Choosing moments to bound the energy of a seven-site cluster with 14 bonds in the Hubbard model

The seven sites have one orbital each, and the 14 bonds are 1–2–…–7, 1–7, 2–5, 2–6, 2–7, 3–6, 3–7, 4–6 and 5–7. The Hamiltonian is H = −t Σ hᵢⱼ + U Σ nᵢ↑nᵢ↓, where hᵢⱼ = Σσ (c†ᵢσ cⱼσ + h.c.) hops along a bond. Here t = −1 and U = 2, so energies are in units of |t|.

E₀ is the lowest energy of this finite lattice model with seven electrons. Which of nine families of constraints raise a lower bound on it most cheaply?

Bounds are rounded outwards (lower ones down, upper ones up). Unless stated otherwise, gaps and percentages come from the printed numbers.

The one-electron levels are −2.421, −1.304, −1, −0.569, 0, 1.050 and 4.244, so seven free electrons leave an open shell, with one in the orbital at −0.569, at a total of −10.02. With the interaction, the best determinant found gives E₀ ≤ −6.4184, and a Lanczos vector of spin 1/2 over 1225 determinants gives E₀ ≤ −6.7314. Their difference, 0.3130, serves as the correlation energy.

A ground state chosen with total Sᶻ = ½ makes the matrix ⟨A†B⟩ positive semidefinite for A, B in any list of operators, and has ⟨A†(Σnᵢ − 7)⟩ = ⟨A†(Sᶻ − ½)⟩ = 0, so the least ⟨H⟩ under these conditions is a lower bound. The first list has 1, cᵢσ, nᵢ, nᵢ↑nᵢ↓, cᵢ↑cᵢ↓, the spins Sᵢ and their adjoints. Averaging over the four permutations of the sites that preserve H leaves 165 unknown moments, and the bound is −9.1269. No state has the optimal moments found. They make site 6 empty, single and double with probabilities p₀ = 0.000, p₁ = 1.000 and p₂ = 0.000, for which Cauchy–Schwarz limits √(⟨h₂₆⟩² + ⟨h₃₆⟩² + ⟨h₄₆⟩² + ⟨h₅₆⟩² + ⟨h₆₇⟩²) to √(8p₁)(√p₀ + √p₂) = 0.00, yet they have √(0.495² + 0.839² + 0.823² + 0.839² + 0.495²) = 1.60.

At site 4 the equations of motion are
  [c₄↑, H] = c₃↑ + c₅↑ + c₆↑ + 2n₄↓c₄↑,
  [n₄↓c₄↑, H] = 2n₄↓c₄↑ + (n₄↓c₃↑ − S⁻₄c₃↓ + c†₃↓c₄↑c₄↓) + (n₄↓c₅↑ − S⁻₄c₅↓ + c†₅↓c₄↑c₄↓) + (n₄↓c₆↑ − S⁻₄c₆↓ + c†₆↓c₄↑c₄↓).
They suggest some of these nine candidates, each taken together with adjoints, spin-rotated images and i ↔ j:
- Hubbard operators: nᵢ↓cᵢ↑ on the 7 sites
- bond hops: c†ᵢσ cⱼσ′ on the 14 bonds
- bond pairs: cᵢσ cⱼσ′ on the 14 bonds
- spin-dressed electrons: Sᶻᵢcⱼ↑ + S⁻ᵢcⱼ↓ on the 14 bonds
- charge-dressed electrons: nᵢcⱼ↑ on the 14 bonds
- spin-3/2 operators: S⁺ᵢcⱼ↓ on the 14 bonds
- exchange operators: Sᵢ·Sⱼ on the 14 bonds
- distant spin dressings: Sᶻᵢcₖ↑ + S⁻ᵢcₖ↓ on the 6 pairs i, k two bonds apart
- three-site density matrices: ρ ⪰ 0 on the 26 connected triples

Each round tries every candidate left. The table gives the share of the remaining gap that it closes, and in brackets the moments that it adds. Of those that close at least 2% and a third of the round's largest share, the best per added moment is kept. A row ends when its family is kept. We stop after six rounds. Figures for sets whose bounds aren't printed use unrounded values.

candidate | round 1 | round 2 | round 3 | round 4 | round 5 | round 6
Hubbard operators | 70% (68)
bond hops | 63% (437) | 24% (411) | 37% (374) | 9% (263) | 6% (228) | 8% (168)
bond pairs | 36% (263) | 3% (237) | 7% (237) | 0% (186) | 0% (167) | 0% (129)
spin-dressed electrons | 0% (388) | 66% (431) | 80% (610)
charge-dressed electrons | 38% (349) | 21% (371) | 26% (550) | 20% (647) | 23% (775)
spin-3/2 operators | 0% (577) | 1% (626) | 1% (808) | 25% (519)
exchange operators | 0% (106) | 0% (106) | 0.1% (104) | 0.2% (56) | 0.1% (56) | 0.2% (56)
distant spin dressings | 0% (127) | 24% (154)
three-site density matrices | 58% (1628) | 58% (1566) | 55% (1522) | 22% (1200) | 24% (1074) | 25% (864)

round | added | moments | largest block | seconds for the kept set | E₀ ≥ | gap/correlation energy
1 | Hubbard operators | 233 | 14 | 0.09 | −7.4391 | 226%
2 | distant spin dressings | 387 | 17 | 0.2 | −7.2721 | 173%
3 | spin-dressed electrons | 997 | 30 | 1.3 | −6.8385 | 34%
4 | spin-3/2 operators | 1516 | 43 | 5.0 | −6.8119 | 26%
5 | charge-dressed electrons | 2291 | 56 | 9.3 | −6.7934 | 20%
6 | three-site density matrices | 3155 | 56 | 17 | −6.7779 | 15%

The spin-dressed electrons work together with the Hubbard operators: they raise the bound by under 0.001 in round 1, but by 0.467 in round 2. Once the Hubbard operators are in, the gain from bond hops falls from 1.505 to 0.167. Leaving one family out of the final set multiplies its gap by 11 (Hubbard operators), 1.68 (distant spin dressings), 3.5 (spin-dressed electrons), 1.40 (spin-3/2 operators), 1.32 (charge-dressed electrons) and 1.33 (three-site density matrices).

Here are some uncertified moments of the optima found, beside the symmetry-averaged trial state's. Spin correlations are left out where the energy needn't fix them yet.

moment | round 1 | round 2 | round 6 | trial state
⟨n₁⟩ | 0.906 | 0.921 | 0.893 | 0.868
⟨n₂⟩ | 1.049 | 1.063 | 1.232 | 1.298
⟨n₃⟩ | 0.961 | 0.937 | 0.758 | 0.718
⟨n₄⟩ | 0.916 | 0.930 | 0.888 | 0.860
⟨n₆⟩ | 1.160 | 1.149 | 1.240 | 1.240
⟨n₁↑n₁↓⟩ | 0.058 | 0.065 | 0.081 | 0.073
⟨n₂↑n₂↓⟩ | 0.133 | 0.145 | 0.325 | 0.382
⟨n₃↑n₃↓⟩ | 0.079 | 0.096 | 0.071 | 0.063
⟨n₄↑n₄↓⟩ | 0.074 | 0.083 | 0.103 | 0.100
⟨n₆↑n₆↓⟩ | 0.245 | 0.232 | 0.342 | 0.351
⟨h₁₂⟩ | −0.884 | −0.900 | −0.820 | −0.788
⟨h₂₃⟩ | −0.459 | −0.448 | −0.440 | −0.432
⟨h₂₆⟩ | −0.472 | −0.471 | −0.503 | −0.496
⟨h₂₇⟩ | −0.687 | −0.726 | −1.130 | −1.346
⟨h₃₄⟩ | −0.706 | −0.699 | −0.639 | −0.631
⟨h₃₆⟩ | −0.786 | −0.742 | −0.828 | −0.847
⟨h₄₆⟩ | −0.825 | −0.854 | −0.943 | −0.959
⟨S₁·S₂⟩ | – | – | −0.105 | −0.074
⟨S₂·S₃⟩ | – | – | −0.017 | −0.018
⟨S₂·S₆⟩ | – | – | −0.024 | −0.020
⟨S₂·S₇⟩ | – | – | −0.183 | −0.236
⟨S₃·S₄⟩ | – | – | −0.053 | −0.044
⟨S₃·S₆⟩ | – | – | −0.084 | −0.082

With the multipliers checked in interval arithmetic, the families kept give −6.7779 ≤ E₀ ≤ −6.7314. For other values of U, here is the bracket with the first list and Hubbard operators, and the share of it that one more family closes.

U | −8 | −2 | 1 | 4 | 8 | 16
E₀ ≤ | −29.363 | −14.104 | −8.263 | −4.612 | −2.921 | −1.645
E₀ ≥ | −30.769 | −14.454 | −8.400 | −6.136 | −4.497 | −2.823
bond hops | 7% | 28% | 32% | 20% | 21% | 20%
bond pairs | 0% | 0% | 2% | 1% | 1% | 0.4%
spin-dressed electrons | 11% | 27% | 71% | 60% | 76% | 84%
charge-dressed electrons | 29% | 41% | 40% | 13% | 14% | 12%
spin-3/2 operators | 2% | 2% | 4% | 1% | 1% | 1%
exchange operators | 0% | 0% | 0% | 0% | 0% | 0%
distant spin dressings | 7% | 14% | 36% | 15% | 13% | 8%
three-site density matrices | 43% | 64% | 50% | 49% | 57% | 64%